Moment hierarchy for the mixed-spin (1/2, 1) Heisenberg model on a 1/3-depleted simple cubic lattice, J = (1, 1, −0.6)

Spins 1/2 (A sites) and 1 (B sites) sit on an infinite simple cubic lattice with 1/3 of its sites removed. Its 3D cell has six sites (A1 to A3, B1 to B3), and A2(0,0,−1) is A2 shifted by (0,0,−1) cells. Each cell's twelve bonds form three symmetry classes:
class 1, J₁ = 1: A1–A2(0,0,−1), A1–A3(1,0,−1), A2–A3 (making chains)
class 2, J₂ = 1: A1–B1, A1–B3, A2–B1(−1,0,0), A2–B2, A3–B2(−1,−1,0), A3–B3(0,−1,0) (making chains)
class 3, J₃ = −0.6: B1–B2, B1–B3(1,0,0), B2–B3 (making chains)
H = Σ J Sᵢ·Sⱼ counts each bond once, with ħ = 1. Bound the ground-state energy per site, e.

Bounds and proved ranges are rounded outwards (lower ends down, upper ends up). Gaps and percentages come from the printed numbers.

Let c₁, c₂, c₃ be the means of ⟨S·S⟩ over each class. Then e = 0.5 c₁ + c₂ − 0.3 c₃. Squares give a first bound. Their four-spin terms cancel by S×S = iS, and an unbonded pair is given its extreme S·S.
Let S be A1's spin, and L₁ the sum over A2(0,0,−1), A3(1,0,−1) and L₂ the sum over B1, B3. For U = −3.4 S − 0.2 L₁ − 0.5 L₂ + iS×(0.5 L₁ + L₂) and V = 1.7 + S·(0.5 L₁ + L₂),
  0 ≤ U†·U + V² = 11.56 + 6.01 S·L₁ + 11.6 S·L₂ + 0.2275 L₁² + 0.95 L₁·L₂ + L₂².
On average S·L₁ = 2c₁, S·L₂ = 2c₂, L₁² ≤ 2, L₁·L₂ ≤ 2 and L₂² ≤ 6, so 12.02 c₁ + 23.2 c₂ ≥ −19.915.
Multiplying by 0.0431 gives e ≥ −0.85834 + R, with the remainder R = −0.01807 c₁ + 0.00008 c₂ − 0.3 c₃ (rounded away from zero). Since c₁ ≤ 1/4, c₂ ≥ −1 and c₃ ≤ 1, R ≥ −0.3046. So e ≥ −1.1630.

Any state bounds e from above. These repeat a unit along the given cell vectors, perhaps with commuting or disjoint gates on top, so that interval arithmetic can evaluate them on the infinite lattice.
optimized unit | repeated by | e ≤
18 unentangled spins | (1,0,0) (0,2,1) (0,1,2) | −0.8625 + 10⁻⁶
18 spins with 36 commuting gates exp(−iθSᶻSᶻ), one a bond, in local axes | (1,0,0) (0,2,1) (0,1,2) | −0.9973
one 12-site and one 6-site cluster | (1,0,0) (0,2,1) (0,1,2) | −0.9737
one 12-site and one 6-site cluster joined by three 4-site and three 2-site gates | (1,0,0) (0,2,1) (0,1,2) | −1.0047

The matrix ⟨P†Q⟩ over any list of operators is positive semidefinite in every state. A ground state averaged over symmetries keeps its energy, so entries can be equated under translations and 6 point operations, and many vanish or coincide by spin symmetries and time reversal. Optimizing over the remaining entries, or moments, is a semidefinite program, whose dual certificate is verified in interval arithmetic. Lists are centred on A1 and B1, with 1 included, and reach is the sum of an operator's sites' distances from the centre, in bonds. For example, with A1, A2(0,0,−1), B1 as sites 0 to 2, the matrix's real part, summed over components, includes
P \ Q | S₀ | S₁ | S₂ | iS₀×S₁ | iS₀×S₂
S₀ | 3/4 | c₁ | c₂ | −c₁ | −c₂
S₁ | c₁ | 3/4 | ⟨S₁·S₂⟩ | c₁ | 0
S₂ | c₂ | ⟨S₁·S₂⟩ | 2 | 0 | c₂
iS₀×S₁ | −c₁ | c₁ | 0 | 3/8 − (1/2)c₁ | (1/2)⟨S₁·S₂⟩
iS₀×S₂ | −c₂ | 0 | c₂ | (1/2)⟨S₁·S₂⟩ | 1 − (1/2)c₂

rung | operators added (how many at each centre) | moments | e ≥ | relative gap to −1.0047 | uncertified c₁, c₂, c₃ | seconds
1 | Sᵢ to reach 1 (5+5) | 10 | −2.1998 | 119% | −0.75, −1.22, 2.00 | <0.1
2 | Sᵢ to reach 3 (38+34) | 140 | −2.0383 | 103% | −0.47, −1.21, 1.97 | <0.1
3 | Sᵢ·Sⱼ on bonds to reach 3 (16+16) | 208 | −1.5668 | 56% | −0.29, −0.83, 1.99 | <0.1
4 | Sᵢ×Sⱼ on bonds to reach 3 (16+16) | 333 | −1.0774 | 7.2% | −0.20, −0.70, 0.92 | <0.1
5 | rank-2 SᵢSⱼ on bonds to reach 3 (16+16) | 333 | −1.0774 | 7.2% | −0.20, −0.70, 0.92 | <0.1
6 | products of spins two steps apart to reach 2 (51+45) | 784 | −1.0573 | 5.2% | −0.20, −0.68, 0.91 | 0.3
7 | three-spin products to reach 2 (24+24) | 945 | −1.0545 | 5.0% | −0.20, −0.68, 0.90 | 0.5
8 | Sᵢ to reach 4 (78+74); Sᵢ×Sⱼ on bonds to reach 5 (48+40); three-spin products to reach 4 (76+84) | 4122 | −1.0457 | 4.1% | −0.20, −0.68, 0.90 | 20
Rank 2 is the symmetric traceless part of the tensor product, and pairs two steps apart get all three products. Three-spin products live on connected triples, as Sᵢ(Sⱼ·Sₖ) and Sᵢ·(Sⱼ×Sₖ). The levels of a bond require −c₃ ≥ −1, but rungs 1, 2 and 3 have −2.00, −1.97 and −1.99. Rung 4 has −0.92.

Starting from rung 7's −1.0545, each group of operators is either dropped or extended by one shell, and the extensions' gains were used to choose rung 8:
operators | e ≥ if dropped | next reach (how many) | moments | e ≥ if extended
Sᵢ | −1.0834 | 4 (78+74) | 1832 | −1.0512
Sᵢ·Sⱼ on bonds | −1.0566 | 5 (48+40) | 1405 | −1.0540
Sᵢ×Sⱼ on bonds | −1.0792 | 5 (48+40) | 1865 | −1.0506
rank-2 SᵢSⱼ on bonds | −1.0545 | 5 (48+40) | 2325 | −1.0545
products of spins two steps apart | −1.0682 | not run | – | –
three-spin products | −1.0573 | 3 (72+72) | 1666 | −1.0513
Dropping Sᵢ costs most, 0.0289 or 58% of that rung's gap. Of the extensions that were run, that of Sᵢ×Sⱼ on bonds gains most, 0.0039 or 7.8% of that rung's gap. Adding Sᵢ·Sⱼ on bonds gained 0.4715 at first, but only 0.0021 of that is lost by dropping them now.

Rung 8 raises the −1.1630 worked out above to −1.0457, with a separate certificate that isn't printed. So −1.0457 ≤ e ≤ −1.0047, which is 0.1422 to 0.1832 below the unentangled state's −0.8625. Diagonalizing 12 sites with periods (1,0,0) (0,1,2) (0,1,0) gives an uncertified −1.0409. Minimizing and maximizing a mean under rung 7 and e ≤ −1.0047 bounds it too.
symmetry-averaged mean | rung 8, uncertified | best trial state | proved range
c₁ | −0.195 | −0.135 | −0.331 to −0.050
c₂ | −0.678 | −0.677 | −0.736 to −0.557
c₃ | 0.902 | 0.866 | 0.660 to 0.994
S·S on A1–B2 (2 steps) | −0.453 | not run | −0.664 to −0.176
S·S on A1–A3(0,0,−1) (2 steps) | −0.023 | not run | −0.222 to 0.140
S·S on A1–A2 (3 steps) | 0.189 | not run | ≥ −0.025
S·S on A1–A1(1,0,0) (3 steps) | 0.159 | not run | not run
S·S on A1–A3 (4 steps) | −0.134 | not run | not run

At other values of J₃, rung 7 and a state with commuting gates, its repeating unit and angles chosen afresh for each row, give these bounds, beside the rung's uncertified means:
J₃ | e ≥ | e ≤ | relative gap | c₁ | c₂ | c₃ | S·S on A1–B2
−1.2 | −1.3330 | −1.2713 | 4.9% | −0.21 | −0.66 | 0.95 | −0.50
−1 | −1.2389 | −1.1787 | 5.1% | −0.20 | −0.67 | 0.94 | −0.49
−0.8 | −1.1459 | −1.0873 | 5.4% | −0.20 | −0.67 | 0.92 | −0.47
−0.4 | −0.9655 | −0.9092 | 6.2% | −0.20 | −0.69 | 0.87 | −0.41
−0.2 | −0.8804 | −0.8235 | 6.9% | −0.20 | −0.70 | 0.82 | −0.36
0.2 | −0.9303 | −0.8828 | 5.4% | −0.25 | −0.69 | −1.12 | 0.43